A one-dimensional cluster ABCD with contact forces

The real line holds one particle A of mass 3, one particle B of mass 1, one particle C of mass 3 and one particle D of mass 3. H = Σpᵢ²/2mᵢ + Σgᵢⱼδ(xᵢ − xⱼ) over six pairs (ħ = 1), where g(AB) = 0, g(AC) = −1, g(AD) = −1, g(BC) = −1, g(BD) = −4 and g(CD) = −2. Is ABCD stable, and where is the bottom E of its spectrum?

Decimal bounds, including those on the margin of stability, are rounded outwards (lower ones down, upper ones up). Percentages come from the printed bounds.

A pair of reduced mass μ has the cusp exp(−κ|x|), with κ = −μg: κ(AB) = 0 × 3/4 = 0, κ(AC) = 1 × 3/2 = 3/2, κ(AD) = 1 × 3/2 = 3/2, κ(BC) = 1 × 3/4 = 3/4, κ(BD) = 4 × 3/4 = 3 and κ(CD) = 2 × 3/2 = 3. So AC is bound at −½ × 3/2 × 1 = −3/4, AD is bound at −½ × 3/2 × 1 = −3/4, BC is bound at −½ × 3/4 × 1 = −3/8, BD is bound at −½ × 3 × 4 = −6 and CD is bound at −½ × 3 × 2 = −3.

Hall–Post: the internal kinetic energy is the sum of the pairs' relative ones with weights (mᵢ + mⱼ)/10, and each weight divides that pair's energy. That gives E ≥ −(3/4)/(3/5) − (3/4)/(3/5) − (3/8)/(2/5) − 6/(2/5) − 3/(3/5) = −375/16 = −23.4375.

Barta: E is at least the least Hψ/ψ of any positive ψ. The product ψ of the six cusps cancels every δ, and decays in each gap at the rate a = Σκ of the pairs spanning it. With vᵢ = −∂ᵢ ln ψ/mᵢ, the twelve orderings up to reflection have
ordering | a | v | Hψ/ψ = −Σ½mv² | probability, rounded to sum to 1
ABCD | 3, 27/4, 15/2 | −1, −15/4, −1/4, 5/2 | −18 | 0.0678
ABDC | 3, 27/4, 21/4 | −1, −15/4, 1/2, 7/4 | −27/2 | 0.0968
ACBD | 3, 21/4, 15/2 | −1, −3/4, −9/4, 5/2 | −57/4 | 0.0872
ACDB | 3, 21/4, 15/4 | −1, −3/4, 1/2, 15/4 | −39/4 | 0.1743
ADBC | 3, 15/2, 21/4 | −1, −3/2, 9/4, 7/4 | −12 | 0.0872
ADCB | 3, 15/2, 15/4 | −1, −3/2, 5/4, 15/4 | −57/4 | 0.1220
BACD | 15/4, 27/4, 15/2 | −15/4, −1, −1/4, 5/2 | −18 | 0.0542
BADC | 15/4, 27/4, 21/4 | −15/4, −1, 1/2, 7/4 | −27/2 | 0.0775
BCAD | 15/4, 15/2, 15/2 | −15/4, −5/4, 0, 5/2 | −75/4 | 0.0488
BDAC | 15/4, 21/4, 21/4 | −15/4, −1/2, 0, 7/4 | −12 | 0.0996
CABD | 21/4, 21/4, 15/2 | −7/4, 0, −9/4, 5/2 | −33/2 | 0.0498
CBAD | 21/4, 15/2, 15/2 | −7/4, −9/4, 0, 5/2 | −33/2 | 0.0348
The least value, in BCAD, proves E ≥ −75/4 = −18.7500. The probabilities go as 1/Πa, and averaging with their unrounded values gives E ≤ −27675/2008 ≤ −13.7823.

The v need not be a gradient. Squaring ∂ᵢ + mᵢvᵢ proves E ≥ −max Σ½mv² whenever the separation speeds of two neighbours, before and after their exchange, add up to at least −2g: 0 for AB, 2 for AC, 2 for AD, 2 for BC, 8 for BD and 4 for CD. The optimum rounds to this, with v reversed and negated in mirror images.
ordering | v | Σ½mv²
ABCD | −0.95, −3.14, −0.24, 2.25 | 13.9637
ABDC | −1.06, −3.66, 0.38, 1.89 | 13.95795
ACBD | −1.19, −0.77, −1.67, 2.53 | 14.0093
ACDB | −1.25, −0.88, 0.64, 4.44 | 13.97655
ADBC | −1.24, −1.49, 2.47, 1.89 | 14.04515
ADCB | −1.2, −1.27, 1.21, 3.79 | 13.95755
BACD | −3.18, −0.99, −0.17, 2.22 | 13.9623
BADC | −3.64, −1.04, 0.32, 1.93 | 13.98815
BCAD | −3.26, −1.11, 0.07, 2.14 | 14.0387
BDAC | −4.23, −0.5, 0.14, 1.77 | 14.0502
CABD | −1.63, −0.05, −1.95, 2.32 | 13.96395
CBAD | −1.71, −1.86, 0.04, 2.29 | 13.9845
In ACDB, for instance, AC has 0.37 + 1.63 = 2 with CADB, CD has 1.52 + 2.48 = 4 with ADCB and DB has 3.8 + 4.2 = 8 with ACBD. Hence E ≥ −14.0502.

For an upper bound, let the rate in a gap depend freely on the two groups that it separates: a = 3.4 for A–BCD, 3.9 for B–ACD, 5.4 for C–ABD, 7.2 for D–ABC, 6.7 for AB–CD, 5.6 for AC–BD and 7.5 for AD–BC.
ordering | probability, rounded to sum to 1 | v | Σ½mv² | contacts Σga
ABCD | 0.0709 | −17/15, −3.3, −1/6, 2.4 | 16.05 | −6.7 − 14.4 = −21.1
ABDC | 0.0946 | −17/15, −3.3, 13/30, 1.8 | 12.51 | −26.8 − 10.8 = −37.6
ACBD | 0.0849 | −17/15, −11/15, −1.6, 2.4 | 12.65 | −3.4 − 5.6 − 28.8 = −37.8
ACDB | 0.1567 | −17/15, −11/15, 17/30, 3.9 | 10.82 | −3.4 − 11.2 − 15.6 = −30.2
ADBC | 0.0845 | −17/15, −41/30, 2.1, 1.8 | 11.79 | −3.4 − 30 − 5.4 = −38.8
ADCB | 0.1170 | −17/15, −41/30, 1.2, 3.9 | 14.49 | −3.4 − 15 − 3.9 = −22.3
BACD | 0.0618 | −3.9, −14/15, −1/6, 2.4 | 17.59 | −6.7 − 14.4 = −21.1
BADC | 0.0825 | −3.9, −14/15, 13/30, 1.8 | 14.05 | −6.7 − 10.8 = −17.5
BCAD | 0.0552 | −3.9, −1.2, 0.1, 2.4 | 18.42 | −3.9 − 7.5 − 7.2 = −18.6
BDAC | 0.0986 | −3.9, −17/30, 1/15, 1.8 | 12.95 | −15.6 − 5.6 − 5.4 = −26.6
CABD | 0.0534 | −1.8, −1/15, −1.6, 2.4 | 14.79 | −5.4 − 28.8 = −34.2
CBAD | 0.0399 | −1.8, −2.1, 0.1, 2.4 | 15.72 | −5.4 − 7.2 = −12.6
The unrounded entries give E ≤ −13.8656, and sums of 3, 8 and 24 such functions give −13.8800, −13.9099 and −13.9204 (1.1 s).

Against E ≤ −13.9204, relative gaps are 68% for Hall–Post, 35% for Barta and 0.50% for the unrounded v, whose bound is −13.9903 (30 ms). Uncertified, the optimum's multipliers (and the trial state) give probability 0.136 (0.148) to ACDB, 0.117 (0.117) to ADCB and 0.097 (0.097) to BDAC, the trial state's three likeliest orderings, while ⟨δ⟩ is 1.63 (1.69) for AB, 2.47 (2.47) for AC, 2.53 (2.50) for AD, 2.27 (2.29) for BC, 3.31 (3.29) for BD and 3.75 (3.71) for CD.

The same bound on the fragments gives thresholds of at least −11.1393 for A + BCD, at least −6.8426 for C + ABD, −27/4 for AC + BD, at least −5.6495 for B + ACD, −3 for AB + CD, at least −1.1586 for D + ABC and −9/8 for AD + BC. So ABCD is stable, by at least 2.7811, or about 20% of |E|.